Two-sided bounds on the detachment energies of HAlF⁻

HAlF⁻ lies in the yz plane, with z pointing from Al to F and H on the +y side. It has Al–H = 1.74 Å, Al–F = 1.74 Å and ∠HAlF = 99°. Ĥ is the Coulomb Hamiltonian of 12 electrons (12 more are frozen) in 9 orbitals: 6a′² 7a′² 8a′² 2a″² 9a′² 10a′² of Hartree–Fock (RHF) in aug-cc-pVDZ, and the 3 virtual combinations closest to the STO-3G space. Its rounded integrals define a finite-basis problem, not the continuum one. Energies are in eV, with totals counted from E(RHF) = −342.000 Eh. The Fock levels are 6a′ −35.84 (94% on F), 7a′ −12.37 (84% on F), 8a′ −11.01 (96% on F), 2a″ −10.84 (97% on F), 9a′ −6.84 (57% on H), 10a′ −1.44, 3a″ 11.33 (97% on Al), 11a′ 17.18 (85% on Al) and 12a′ 18.13 (73% on Al). Percentages are uncertified weights of orbitals on atoms and, below, of vectors in excitations i → a of the RHF determinant (only the largest are listed).

ψ is the lowest of 1316 ¹A′ states (in Cs). Bound the vertical detachment energies I₁ ≤ I₂ ≤ …, counted within each symmetry, to ²A′ states of HAlF in the same orbitals, with trial spaces of up to n + 1 holes and n particles (1h, 2h1p, …) and sharp floors under higher levels. Bounds are rounded outwards. Widths are taken from the printed bounds; other table entries, intermediate steps and diagnostics use unrounded values.

As exceptions, the intervals for I + ε and comparisons between bounds come from the printed numbers. In the tables, the Ritz value θ₁ is an upper bound, and so is rounded up.

A converged Temple bound fixes ψ's energy at −0.6787. Counted from there, Ritz values θ_j are upper bounds on I_j. Let W be the Gram matrix of their residuals, with W₁₁ = σ₁². Let β_m be level m + 1, rounded down after an untimed diagonalization and proved by a Cholesky factorization, so that I_(m+1) ≥ β_m. If θ_m < β_m, the eigenvalues of the m×m matrix θ_j δ_jk − W_jk/√((β_m − θ_j)(β_m − θ_k)) are lower bounds on I₁ to I_m (Lehmann; Temple for m = 1).

²A′ has 3080 states, beginning with 97% 10a′ hole, 89% 9a′ hole, 88% 8a′ hole and 84% 7a′ hole, and β₁ = 6.15, β₂ = 9.31 and β₃ = 10.81. The bare 10a′ hole has θ = 1.438 + 0.679, and 23% of its variance is from 2h1p terms; its largest part is 11% 9a′² 10a′ → 12a′². At 2h1p, θ₁ = 1.843, θ₂ = 6.737, W₁₁ = 22.96, W₂₂ = 20.55 and |W₁₂| = 0.04797. Temple gives I₁ ≥ 1.843 − 22.96/(6.15 − 1.843) ≈ −3.49. For m = 2 the diagonal is 1.843 − 22.96/7.467 = −1.23 and 6.737 − 20.55/2.573 = −1.25, and the coupling 0.04797/√(7.467×2.573) = 0.0109, so I₁ ≥ −1.26 and I₂ ≥ −1.23.
space | size | ms | θ₁ | σ₁ | I₁ ≥ (m = 1) | I₁ ≥ (m = 2) | I₁ ≥ (m = 3) | I₂ without β₁ | I₃ without β₂
1h | 5 | 30 | 2.12 | 5.09 | −4.31 | −8.30 | – | [−1.45, 7.52] | ≤ 11.69
2h1p | 67 | 29 | 1.85 | 4.79 | −3.49 | −1.26 | −8.42 | [−0.70, 6.74] | [1.69, 9.92]
3h2p | 422 | 46 | 1.30 | 1.19 | 1.00 | 1.11 | 1.14 | [5.61, 6.21] | [7.05, 9.38]
4h3p | 1322 | 480 | 1.276 | 0.539 | 1.216 | 1.239 | 1.245 | [6.077, 6.159] | [9.05, 9.32]
5h4p | 2411 | 3000 | 1.2721 | 0.0920 | 1.2702 | 1.2709 | 1.2711 | [6.1491, 6.1529] | [9.294, 9.312]
6h5p | 2965 | 5400 | 1.2720 | 0.00644 | 1.2719 | 1.2719 | 1.2719 | [6.1526, 6.1527] | [9.3108, 9.3111]
At 4h3p, m = 3 is 1.9 times as tight as Temple.

The best bounds, including those from β, compare with Koopmans' theorem (ε is the Fock level, as rounded) as follows, for the distinct tabulated levels enclosed to within 2 eV:
state | largest part | I | width/I | Koopmans' −ε | I + ε
1 ²A′ | 97% 10a′ hole | [1.2719, 1.2720] | 0.0079% | 1.44 | [−0.1681, −0.1680]
2 ²A′ | 89% 9a′ hole | [6.1526, 6.1527] | 0.0016% | 6.84 | [−0.6874, −0.6873]
3 ²A′ | 88% 8a′ hole | [9.3108, 9.3111] | 0.0032% | 11.01 | [−1.6992, −1.6989]